Boundary terms in a cluster bound for the Hubbard model on the tetragonal lattice of chains at n = 2/3

Spin-½ electrons move on an infinite three-dimensional lattice. The bond vectors, in the lattice basis, are of two types:
  α (chains): (1,0,0), with t = 1
  β (between chains): (0,1,0), (0,0,1), with t = 0.8
Each site has six bonds.

  H = −Σ_bonds t T_ij + Σ_sites U d_i,

with T_ij = Σ_σ (c†_iσ c_jσ + h.c.), n_i = n_i↑ + n_i↓ and d_i = n_i↑ n_i↓. Here U = 1. There are n = 2/3 electrons per site, and e is the ground-state energy per site.

Take the cluster 011 101 110 111 211, with sites numbered 1 to 5 in that order. Sites are named by position, so 100 is the site at (1,0,0). Which equalities between the means of equivalent operators raise its lower bound on e most, starting from equal weights?

Bounds are rounded outwards (lower ones down, upper ones up). Gaps and percentages come from the printed numbers.

Averaging a ground state over the lattice's symmetries keeps its energy and gives equivalent terms equal means. So if a cluster operator h has the same total coefficient, for each type of term, as one cell of H − μ Σ n_i, then e − (2/3)μ = ⟨h⟩, which is at least the lowest level λ of h over all sectors of particle number and Sᶻ. Each bound has its own best μ, and a cluster's means refer to a mixture of the lowest states of h with the right density. The cluster has the bonds α 14 45, β 24 34. Equal weights give
  h = −0.5(T_14 + T_45) − 0.8(T_24 + T_34) + 0.2(d_1 + d_2 + d_3 + d_4 + d_5) − μ[0.2(n_1 + n_2 + n_3 + n_4 + n_5)],
and e ≥ −2.5862 at μ ≈ 0.10. The largest sector has 100 states. Some of the means that should agree are (uncertified)
  d_1 0.041, d_2 0.038, d_4 0.234;
  n_1 0.758, n_2 0.418, n_4 0.981.

Upper bounds come from trial states. Uncorrelated sites, filled at random so as to minimize just the on-site terms, have energy 0. A Hartree–Fock state with no appreciable local spins and about equal densities on all sites gives e ≤ −1.4682. Separate rods holding 2/3 of the bonds, in matrix-product states of bond dimension 50, give e ≤ −1.1597. A gap is the distance from a lower bound to −1.4682, relative to the energy 1.4682 gained over the uncorrelated sites.

If operators F and G are equivalent in the lattice, a multiple of F − G may be added to h, and the best one forces ⟨F⟩ = ⟨G⟩. Below, operators are averaged over the permutations generated by (2 3) and (1 5). We write X_ij = Σ_σ (c†_iσ c_jσ + h.c.) n_i,−σ. For the five types of operator whose means disagree most, among simple ones on up to three orbitals, imposing just the most violated relation gives
  n_4 − n_2, with mean 0.563: e ≥ −2.5591;
  X_42 − X_24, with mean 0.352: e ≥ −2.5592;
  d_4 − d_2, with mean 0.196: e ≥ −2.5337;
  n_1 d_4 − n_4 d_1, with mean 0.128: e ≥ −2.5547;
  X_41 − X_14, with mean 0.095: e ≥ −2.5683.
Each step below makes such trials and keeps the best, reoptimizing all coefficients. An arrow is a translation, and ~ another symmetry.
step | F | G | their sites | ⟨F⟩, ⟨G⟩ before | both after | lower bound | its rise as a share of the starting gap
1 | d_4 | d_2 | 111 → 101 | 0.234, 0.038 | 0.193 | −2.5337 | 4.7%
2 | d_2 | d_1 | 101 → 011 | 0.193, 0.009 | 0.157 | −2.4686 | 5.8%
3 | n_4 | n_1 | 111 → 011 | 0.847, 0.549 | 0.741 | −2.4476 | 1.9%
4 | n_4 | n_2 | 111 → 101 | 0.741, 0.555 | 0.667 | −2.4129 | 3.1%
5 | X_24 | X_42 | 101 111 ~ 111 101 | 0.373, 0.361 | 0.365 | −2.4120 | 0.1%
6 | X_14 | X_41 | 011 111 ~ 111 011 | 0.237, 0.223 | 0.226 | −2.4116 | 0.04%
7 | X_21 | X_12 | 101 011 ~ 011 101 | 0.006, −0.019 | 0.037 | −2.4115 | 0.01%

At step 2 the largest mismatch, 0.783 between n_2 and n_1, would have gained 0.0201, against 0.0651 for the one kept. Steps 5, 6 and 7 bring in operators that h did not contain. Rounded to three decimals, the final certificate, at μ = −0.63, adds to h
  0.794(d_4 − d_2) + 0.402(d_2 − d_1) + 0.274(n_4 − n_1) + 0.323(n_4 − n_2) + 0.12(X_24 − X_42) + 0.067(X_14 − X_41) + 0.002(X_21 − X_12).
With 0, 1, 2, … electrons the lowest levels are about 0.00, −1.04, −1.991, −1.992, −1.992, −1.991, −1.991, −1.990, −1.989, −0.18, 2.26. The proved minimum gives e ≥ −1.9919 − 0.63 × 2/3 = −2.4119. A separate certificate, not shown, has less rounded coefficients, and its own minimum over all particle numbers gives −2.4115.

Optimizing the weights of H's terms imposes 4 relations and gives −2.4129. Whole families add to that:
family | more relations | lower bound | share of that gap closed
+ X_ij | 3 | −2.4115 | 0.1%
+ n_i d_j | 3 | −2.4121 | 0.1%
+ the families on up to two orbitals together | 6 | −2.4115 | 0.1%
The single families' largest mismatches at the optimized weights are X_21 0.083 against X_12 0.035; n_2 d_1 0.065 against n_1 d_2 0.060.
The last row took 0.1 s from a warm start, and the seven chosen relations reach 100% of its gain over their starting point.

The gap 0.9433 of the best bound splits among the terms of H by the difference of their uncertified means:
term | coefficient per site | mean in the bound | in the best trial state | part of the gap
d_i | 1 | 0.0977 | 0.1111 | 0.013
T_ij on α bonds | −1 | 0.7053 | 0.7207 | −0.015
T_ij on β bonds | −1.6 | 1.1274 | 0.5367 | 0.945

Result: −2.4115 ≤ e ≤ −1.4682, a gap of 64%. The lower bound comes from the separate certificate for step 7.